A one-dimensional mixture of one Bose gas and three Fermi gases with contact repulsion

Spinless particles fill an infinite line, with ħ = 1, total density 1 and pair potentials λc δ(x − x′). We bound the ground-state energy per particle, E, at λ = 0.05, 0.2, 0.5 and 2.

Species | Density | Mass | c with A | c with B | c with C | c with D
A (boson) | 0.4 | 1 | 8 | 6 | 0 | 4
B (fermion) | 0.2 | 1 | 6 | – | 3 | 2
C (fermion) | 0.3 | 5 | 0 | 3 | – | 2
D (fermion) | 0.1 | 2 | 4 | 2 | 2 | –

Bounds on E and e(γ) are rounded outwards (lower ones down, upper ones up). Gaps come from the printed numbers.

A Lieb–Liniger gas of density n, inverse mass μ and coupling g has the energy density μn³e(γ)/2, with γ = g/(μn). Here e rises from γ at weak coupling to π²/3, and is enclosed from its integral equation, at the unrounded γ. The lowest state of any symmetry is bosonic, so this is a lower bound for any set of species that share μ and g. Split H into such pieces, where the μ's of those that hold a species add to at most its 1/mass, and the g's of those that hold a pair to at most its λc. The pieces' energies add to a lower bound. Like fermions never meet, so their coupling counts as ∞.

λ | Piece | n | μ | g | γ | e(γ) ≥ | Energy
0.05 | ABD | 0.7 | 0.18 | 0.1 | 0.794 | 0.5337 | 0.01648
0.05 | AB | 0.6 | 0.4 | 0.2 | 0.833 | 0.5547 | 0.02396
0.05 | AD | 0.5 | 0.29 | 0.098 | 0.676 | 0.4692 | 0.00850
0.05 | BC | 0.5 | 0.061 | 0.15 | 4.92 | 1.755 | 0.00669
0.05 | CD | 0.4 | 0.0255 | 0.1 | 9.80 | 2.296 | 0.00187
0.05 | A | 0.4 | 0.13 | 0.002 | 0.0385 | 0.03535 | 0.00015
0.05 | B | 0.2 | 0.359 | ∞ | ∞ | 3.289 | 0.00472
0.05 | C | 0.3 | 0.1135 | ∞ | ∞ | 3.289 | 0.00504
0.05 | D | 0.1 | 0.0045 | ∞ | ∞ | 3.289 | 0.00001
So E ≥ 0.0674. Unused coupling: AD 0.002.
0.2 | ABD | 0.7 | 0.28 | 0.4 | 2.04 | 1.064 | 0.0511
0.2 | AB | 0.6 | 0.54 | 0.8 | 2.47 | 1.202 | 0.0701
0.2 | AD | 0.5 | 0.18 | 0.4 | 4.44 | 1.671 | 0.0188
0.2 | BC | 0.5 | 0.164 | 0.6 | 7.32 | 2.077 | 0.0213
0.2 | CD | 0.4 | 0.0357 | 0.4 | 28.0 | 2.868 | 0.0033
0.2 | B | 0.2 | 0.016 | ∞ | ∞ | 3.289 | 0.0002
0.2 | C | 0.3 | 0.0003 | ∞ | ∞ | 3.289 | 0.00001
0.2 | D | 0.1 | 0.0043 | ∞ | ∞ | 3.289 | 7×10⁻⁶
So E ≥ 0.164.
0.5 | ABD | 0.7 | 0.3 | 1 | 4.76 | 1.728 | 0.0889
0.5 | AB | 0.6 | 0.51 | 2 | 6.54 | 1.987 | 0.1094
0.5 | AD | 0.5 | 0.189 | 1 | 10.6 | 2.350 | 0.0278
0.5 | BC | 0.5 | 0.189 | 1.5 | 15.9 | 2.604 | 0.0308
0.5 | CD | 0.4 | 0.0108 | 1 | 231 | 3.233 | 0.0011
0.5 | B | 0.2 | 0.001 | ∞ | ∞ | 3.289 | 0.00001
0.5 | C | 0.3 | 0.0002 | ∞ | ∞ | 3.289 | 9×10⁻⁶
0.5 | D | 0.1 | 0.0002 | ∞ | ∞ | 3.289 | 3×10⁻⁷
So E ≥ 0.258.
2 | ABD | 0.7 | 0.4 | 4 | 14.3 | 2.543 | 0.1744
2 | AB | 0.6 | 0.5 | 8 | 26.7 | 2.849 | 0.1538
2 | AD | 0.5 | 0.0973 | 4 | 82.2 | 3.135 | 0.0191
2 | BC | 0.5 | 0.0973 | 6 | 123 | 3.185 | 0.0194
2 | B | 0.2 | 0.0027 | ∞ | ∞ | 3.289 | 0.00004
2 | C | 0.3 | 0.1027 | ∞ | ∞ | 3.289 | 0.0046
2 | D | 0.1 | 0.0027 | ∞ | ∞ | 3.289 | 4×10⁻⁶
So E ≥ 0.371. Unused coupling: CD 4.

From above, a group of species shares one Lieb–Liniger wavefunction, with μ averaged over its particles and g over its pairs. Groups that overlap are independent, and add the mean field λc n n′ for each two of their species. Separate domains divide the line; n is then the density inside one, and its energy is weighted by its share.

λ | Group | Domain (share) | n | μ | g | γ | e(γ) ≤ | Energy
0.05 | A | 1 (1) | 0.4 | 1 | 0.4 | 1.00 | 0.6393 | 0.02046
0.05 | B | 1 (1) | 0.2 | 1 | ∞ | ∞ | 3.290 | 0.01316
0.05 | C | 1 (1) | 0.3 | 0.2 | ∞ | ∞ | 3.290 | 0.00888
0.05 | D | 1 (1) | 0.1 | 0.5 | ∞ | ∞ | 3.290 | 0.00082
Mean field adds 0.04600, so E ≤ 0.0894.
0.2 | A | 1 (0.56) | 5/7 | 1 | 1.6 | 2.24 | 1.131 | 0.1154
0.2 | C | 1 (0.56) | 15/28 | 0.2 | ∞ | ∞ | 3.290 | 0.0283
0.2 | B | 2 (0.44) | 5/11 | 1 | ∞ | ∞ | 3.290 | 0.0680
0.2 | D | 2 (0.44) | 5/22 | 0.5 | ∞ | ∞ | 3.290 | 0.0042
Mean field adds 0.0182, so E ≤ 0.235.
0.5 | A | 1 (0.59) | 40/59 | 1 | 4 | 5.90 | 1.905 | 0.1751
0.5 | C | 1 (0.59) | 30/59 | 0.2 | ∞ | ∞ | 3.290 | 0.0255
0.5 | B | 2 (0.41) | 20/41 | 1 | ∞ | ∞ | 3.290 | 0.0783
0.5 | D | 2 (0.41) | 10/41 | 0.5 | ∞ | ∞ | 3.290 | 0.0049
Mean field adds 0.0488, so E ≤ 0.333.
2 | A | 1 (0.58) | 20/29 | 1 | 16 | 23.2 | 2.793 | 0.2657
2 | C | 1 (0.58) | 15/29 | 0.2 | ∞ | ∞ | 3.290 | 0.0264
2 | B | 2 (0.3) | 2/3 | 1 | ∞ | ∞ | 3.290 | 0.1462
2 | D | 3 (0.12) | 5/6 | 0.5 | ∞ | ∞ | 3.290 | 0.0571
So E ≤ 0.496.

Method | λ = 0.05 | λ = 0.2 | λ = 0.5 | λ = 2
E ≥, pieces of one species (0.04 s per λ) | 0.0433 | 0.073 | 0.096 | 0.118
E ≥, pieces of up to two species (0.1 s) | 0.0639 | 0.152 | 0.230 | 0.320
E ≥, pieces of up to three species (0.1 s) | 0.0674 | 0.164 | 0.258 | 0.371
E ≥, pieces of up to four species (0.1 s) | 0.0674 | 0.164 | 0.258 | 0.371
E ≤, all independent | 0.0894 | 0.258 | 0.557 | 1.959
E ≤, one group | 1.1680 | 1.168 | 1.168 | 1.168
E ≤, all apart | 0.3729 | 0.576 | 0.745 | 0.934
E ≤, best grouping | 0.0894 | 0.235 | 0.333 | 0.496
best gap/upper bound | 25% | 30% | 23% | 25%